The π population of C2 in ClCHCHCHCHCHCH₂ from energy bounds alone

C₆H₇Cl is the planar all-trans zigzag Cl–CH–CH–CH–CH–CH–CH₂, numbered 1 to 7 in that order. Its chain bonds lie in the yz plane at ±30° to +y, with the even atoms towards +z, and all its angles are 120°. It has Cl1–C2 = 1.73, C2–C3 = 1.35, C3–C4 = 1.45, C4–C5 = 1.36, C5–C6 = 1.46, C6–C7 = 1.35 and C–H = 1.09 Å. Ĥ is the Coulomb Hamiltonian of 8 π electrons (52 more are frozen) in 7 orbitals: π₁² π₂² π₃² π₄² of Hartree–Fock (RHF) in cc-pVDZ, and the 3 virtual π combinations closest to the STO-3G space. Its rounded integrals define a finite-basis problem, not the continuum one. Energies are in mEh, with totals counted from E(RHF) = −690.745 Eh. The Fock levels are π₁ −514 (53% on Cl1), π₂ −462 (26% on C5), π₃ −389, π₄ −291 (20% each on C2 and C7), π₅ 164 (22% each on C2 and C5), π₆ 299 and π₇ 398. Percentages are uncertified weights of orbitals on atoms and, below, of vectors in excitations i → a of the RHF determinant (only the largest are listed).

ψ is the lowest of 490 ¹A′ states (in Cs), and A is the π population of C2, the number of electrons in its atomic orbital. Operators are projected on these states. Atomic orbitals are the valence STO-3G functions, projected on the active orbitals and Löwdin-orthogonalized. Enclose ⟨A⟩ in ψ from the concavity of the lowest energy of Ĥ + λA, using a sharp floor under the second level and these trial states, found anew at each λ in fixed orbitals: Ritz vectors in the Hartree–Fock determinant's Krylov spaces. Bounds are rounded outwards. Widths are taken from the printed bounds; other table entries, intermediate steps and diagnostics use unrounded values.

As exceptions, the worked example's bounds on ⟨A⟩, its δ, each λ* and ratios quoted in the text come from the printed numbers. The Ritz bound U is rounded up, and Temple's L down.

Shell by shell, RHF gives 2×0.2353 (π₁) + 2×0.0001 (π₂) + 2×0.1047 (π₃) + 2×0.2015 (π₄) ≈ 1.083. A's spectrum lies between A₋ = 0 and A₊ = 2. With ψ as a trial state, the lowest ¹A′ level of Ĥ + λ(A − 1.08) obeys E₀(λ) ≤ E₀(0) + λ(⟨A⟩ − 1.08). So ⟨A⟩ is enclosed by a Ritz bound U ≥ E₀(0) and Temple's L = E − σ²/(β − E) ≤ E₀(±λ), where E and σ are a trial state's mean energy and spread. β is the second level (at λ = 0, 26% π₄² → π₅²) rounded down, and is proved by an untimed Cholesky factorization after lifting the lowest state. λ is in mEh.

Krylov 4 (4 functions) has U = −76.00. At λ = 50, L = −78.091 − 21.195²/(208 + 78.091) ≈ −79.67, so ⟨A⟩ ≥ 1.08 + (−79.67 + 76.00)/50 ≈ 1.00. At λ = −50, L = −77.268 − 20.905²/(210 + 77.268) ≈ −78.79, so ⟨A⟩ ≤ 1.08 + (−76.00 + 78.79)/50 ≈ 1.14.
λ | E | σ | β | L | ⟨A⟩
−200 | −101.46 | 27.8 | 192 | −104.10 | ≤ 1.23
−100 | −81.91 | 21.7 | 207 | −83.54 | ≤ 1.16
−50 | −77.27 | 20.9 | 210 | −78.79 | ≤ 1.14
−20 | −76.11 | 20.8 | 210 | −77.63 | ≤ 1.17
−10 | −75.99 | 20.8 | 210 | −77.51 | ≤ 1.24
0 | −76.00 | 20.9 | 210 | −77.53 | –
10 | −76.15 | 20.9 | 210 | −77.69 | ≥ 0.91
20 | −76.44 | 21.0 | 209 | −77.98 | ≥ 0.98
50 | −78.09 | 21.2 | 208 | −79.67 | ≥ 1.00
100 | −83.53 | 22.1 | 205 | −85.22 | ≥ 0.98
200 | −104.66 | 28.1 | 192 | −107.32 | ≥ 0.92

Summed over excited states, the uncertified curvature −E₀″(0) is χ = 2×0.232²/343 (92% π₄ → π₅) + 2×0.202²/432 (50% π₃ → π₅) + 2×0.295²/521 (51% π₁ → π₅) + 2×0.204²/613 (47% π₁ → π₆) + … ≈ 0.00134. If the uncertainty δ = U − L(0) = 1.53 and χ stayed constant, ±λ would give a width of 2δ/λ + χλ, which is least, 0.13, at λ* = √(3.06/0.00134) ≈ 48. Of the actual 0.14, rounding aside, about 52% comes from curvature, 34% from the errors of L and the rest from the error of U.

For each trial space, trying round λ in a range set by λ*, the excitation gap and A's spread, and with the width in units of 0.0117, the distance from RHF's 1.0832 to the uncertified true 1.0715:
trial | dimension | ms each | δ | λ* | best λ tried | lower | upper | width
RHF | 1 | <0.1 | 260 | 620 | ±200 | A₋ | A₊ | 170
Krylov 2 | 2 | 0.7 | 33 | 220 | ±200 | 0.71 | 1.43 | 62
Krylov 4 | 4 | 1 | 1.5 | 48 | ±50 | 1.00 | 1.14 | 12
Krylov 6 | 6 | 1 | 0.14 | 14 | ±20 | 1.050 | 1.092 | 3.6
Krylov 8 | 8 | 2 | 0.022 | 5.7 | ±5 | 1.063 | 1.080 | 1.5
Krylov 12 | 12 | 2 | 0.00034 | 0.71 | ±1 | 1.0705 | 1.0726 | 0.18

From Krylov 4 to Krylov 12, δ shrinks 4400-fold and the width 67-fold. The RHF value, 1.08317, is first excluded by Krylov 8, and Krylov 12 proves that correlation in this space lowers ⟨A⟩ by 0.0105 to 0.0127. Of the uncertified shift, −0.0117, changes of occupation (chiefly π₃ −0.058, π₄ −0.101, π₅ +0.110, π₆ +0.066 and π₇ +0.046) supply 0.0075. The other −0.0192 is off-diagonal, A_pq times the density matrix, with its largest terms from π₁–π₄ (2×0.218×(−0.0146) ≈ −0.0064), π₁–π₃ (2×0.157×(−0.0188) ≈ −0.0059) and π₄–π₆ (2×0.192×(−0.0149) ≈ −0.0057).

Varying C2–C3, with new orbitals but λ kept near its best value above, Krylov 12 gives:
C2–C3 | RHF value | β − U | δ | λ | lower | upper
1.20 Å | 1.07 | 315 | 0.00018 | ±0.5 | 1.0622 | 1.0637
1.35 Å | 1.083 | 286 | 0.00034 | ±1 | 1.0705 | 1.0726
1.50 Å | 1.096 | 247 | 0.0010 | ±1 | 1.0757 | 1.0792
1.60 Å | 1.103 | 223 | 0.0020 | ±2 | 1.0774 | 1.0821

So ⟨A⟩ rises at each step up to 1.50 Å.